Choosing moments to bound the energy of a square antiprism in the Hubbard model

The eight sites have one orbital each, and the 16 bonds are 1–2–…–8, 1–3, 1–7, 1–8, 2–4, 2–8, 3–5, 4–6, 5–7 and 6–8. The Hamiltonian is H = −t Σ hᵢⱼ + U Σ nᵢ↑nᵢ↓, where hᵢⱼ = Σσ (c†ᵢσ cⱼσ + h.c.) hops along a bond. Here t = 1 and U = 2, so energies are in units of t.

E₀ is the lowest energy of this finite lattice model with seven electrons. Which of 10 families of constraints raise a lower bound on it most cheaply?

Bounds are rounded outwards (lower ones down, upper ones up), and in the table of candidates, shares between 1.5% and 2% are rounded down. Unless stated otherwise, gaps and percentages come from the printed numbers.

The one-electron levels are −4, −1.414 (twice), 0, 1.414 (twice) and 2 (twice), so seven free electrons leave an open shell, with one in the orbital at 0, at a total of −13.66. With the interaction, the best determinant found gives E₀ ≤ −10.6568, and a Lanczos vector of spin 1/2 over 3920 determinants gives E₀ ≤ −10.9684. Their difference, 0.3116, serves as the correlation energy.

A ground state chosen with total Sᶻ = ½ makes the matrix ⟨A†B⟩ positive semidefinite for A, B in any list of operators, and has ⟨A†(Σnᵢ − 7)⟩ = ⟨A†(Sᶻ − ½)⟩ = 0, so the least ⟨H⟩ under these conditions is a lower bound. The first list has 1, cᵢσ, nᵢ, nᵢ↑nᵢ↓, cᵢ↑cᵢ↓, the spins Sᵢ and their adjoints. Averaging over the 16 permutations of the sites that preserve H leaves 43 unknown moments, and the bound is −13.6569, which up to rounding is no better than dropping the interaction. No state has the optimal moments found. They make site 1 empty, single and double with probabilities p₀ = 0.125, p₁ = 0.875 and p₂ = 0.000, for which Cauchy–Schwarz limits √(⟨h₁₂⟩² + ⟨h₁₃⟩² + ⟨h₁₇⟩² + ⟨h₁₈⟩²) to √(8p₁)(√p₀ + √p₂) = 0.94, yet they have √(0.957² + 0.750² + 0.750² + 0.957²) = 1.72.

At site 1 the equations of motion are
  [c₁↑, H] = −c₂↑ − c₃↑ − c₇↑ − c₈↑ + 2n₁↓c₁↑,
  [n₁↓c₁↑, H] = 2n₁↓c₁↑ − (n₁↓c₂↑ − S⁻₁c₂↓ + c†₂↓c₁↑c₁↓) − (n₁↓c₃↑ − S⁻₁c₃↓ + c†₃↓c₁↑c₁↓) − (n₁↓c₇↑ − S⁻₁c₇↓ + c†₇↓c₁↑c₁↓) − (n₁↓c₈↑ − S⁻₁c₈↓ + c†₈↓c₁↑c₁↓).
They suggest some of these 10 candidates, each taken together with adjoints, spin-rotated images and i ↔ j:
- Hubbard operators: nᵢ↓cᵢ↑ on the 8 sites
- bond hops: c†ᵢσ cⱼσ′ on the 16 bonds
- bond pairs: cᵢσ cⱼσ′ on the 16 bonds
- spin-dressed electrons: Sᶻᵢcⱼ↑ + S⁻ᵢcⱼ↓ on the 16 bonds
- charge-dressed electrons: nᵢcⱼ↑ on the 16 bonds
- assisted hops: Σσ (nᵢ,−σ − ½)c†ᵢσ cⱼσ on the 16 bonds
- spin-dressed Hubbard operators: Sᶻᵢ(nⱼ↓ − ½)cⱼ↑ + S⁻ᵢ(nⱼ↑ − ½)cⱼ↓ on the 16 bonds
- distant spin dressings: Sᶻᵢcₖ↑ + S⁻ᵢcₖ↓ on the 12 pairs i, k two bonds apart
- distant pairs: cᵢσ cₖσ′ on the 12 pairs i, k two bonds apart
- three-site density matrices: ρ ⪰ 0 on the 32 connected triples

Each round tries every candidate left. The table gives the share of the remaining gap that it closes, and in brackets the moments that it adds. Of those that close at least 2% and a third of the round's largest share, the best per added moment is kept. A row ends when its family is kept. We stop after six rounds. Figures for sets whose bounds aren't printed use unrounded values.

candidate | round 1 | round 2 | round 3 | round 4 | round 5 | round 6
Hubbard operators | 87% (16)
bond hops | 77% (144) | 6% (140) | 5% (117) | 3% (102) | 10% (102)
bond pairs | 33% (78) | 0% (74) | 0% (64) | 0% (64) | 0% (64) | 1% (35)
spin-dressed electrons | 0% (109) | 56% (122)
charge-dressed electrons | 46% (99) | 28% (109) | 30% (180) | 16% (218) | 18% (306) | 16% (292)
assisted hops | 33% (125) | 0.3% (115) | 0.3% (109) | 0.1% (100) | 1.6% (91) | 15% (167)
spin-dressed Hubbard operators | 0% (120) | 23% (122) | 37% (184) | 38% (240)
distant spin dressings | 0% (72) | 13% (82) | 46% (148)
distant pairs | 1% (49) | 0% (45) | 1% (45) | 0% (40) | 0% (40) | 0.5% (6)
three-site density matrices | 53% (373) | 17% (357) | 10% (295) | 8% (274) | 12% (222) | 9% (195)

round | added | moments | largest block | seconds for the kept set | E₀ ≥ | gap/correlation energy
1 | Hubbard operators | 59 | 6 | 0.08 | −11.3086 | 109%
2 | spin-dressed electrons | 181 | 12 | 0.2 | −11.1186 | 48%
3 | distant spin dressings | 329 | 18 | 0.9 | −11.0498 | 26%
4 | spin-dressed Hubbard operators | 569 | 26 | 1.6 | −11.0192 | 16%
5 | bond hops | 671 | 26 | 2.0 | −11.0141 | 15%
6 | assisted hops | 838 | 38 | 3.2 | −11.0071 | 12%

The spin-dressed electrons work together with the Hubbard operators: they raise the bound by under 0.001 in round 1, but by 0.1900 in round 2. Once the Hubbard operators are in, the gain from bond hops falls from 2.075 to 0.019. Leaving one family out of the final set multiplies its gap by 5.1 (Hubbard operators), 2.8 (spin-dressed electrons), 2.2 (distant spin dressings), 1.74 (spin-dressed Hubbard operators), 1.29 (bond hops) and 1.18 (assisted hops).

Here are some uncertified moments of the optima found, beside the symmetry-averaged trial state's. Spin correlations are left out where the energy needn't fix them yet.

moment | round 1 | round 2 | round 6 | trial state
⟨n₁↑n₁↓⟩ | 0.113 | 0.132 | 0.143 | 0.148
⟨h₁₂⟩ | 0.894 | 0.910 | 0.926 | 0.933
⟨h₁₃⟩ | 0.745 | 0.745 | 0.737 | 0.735
⟨S₁·S₂⟩ | – | −0.104 | −0.104 | −0.100
⟨S₁·S₃⟩ | – | −0.068 | −0.059 | −0.054

The mean occupations per one-electron orbital, each rounded on its own, are:

level | round 1 | round 2 | round 6 | trial state
−4.000 | 1.992 | 1.985 | 1.985 | 1.982
−1.414 | 1.910 | 1.935 | 1.954 | 1.966
0.000 | 1.016 | 1.046 | 1.005 | 0.998
1.414 | 0.071 | 0.025 | 0.029 | 0.024
2.000 | 0.015 | 0.025 | 0.022 | 0.020

With the multipliers checked in interval arithmetic, the families kept give −11.0071 ≤ E₀ ≤ −10.9684. For other values of U, here is the bracket with the first list and Hubbard operators, and the share of it that one more family closes.

U | −8 | −2 | 1 | 4 | 8 | 16
E₀ ≤ | −30.460 | −16.970 | −12.234 | −8.912 | −6.523 | −4.897
E₀ ≥ | −32.347 | −17.323 | −12.332 | −9.856 | −8.156 | −6.588
bond hops | 1% | 5% | 6% | 5% | 6% | 7%
bond pairs | 0% | 0% | 0% | 0% | 0.1% | 1%
spin-dressed electrons | 9% | 30% | 55% | 54% | 50% | 51%
charge-dressed electrons | 25% | 36% | 37% | 17% | 13% | 16%
assisted hops | 1% | 0% | 0% | 2% | 6% | 16%
spin-dressed Hubbard operators | 6% | 14% | 23% | 24% | 28% | 36%
distant spin dressings | 6% | 14% | 17% | 11% | 12% | 18%
distant pairs | 0% | 0% | 0% | 0% | 0% | 0%
three-site density matrices | 27% | 30% | 22% | 12% | 14% | 24%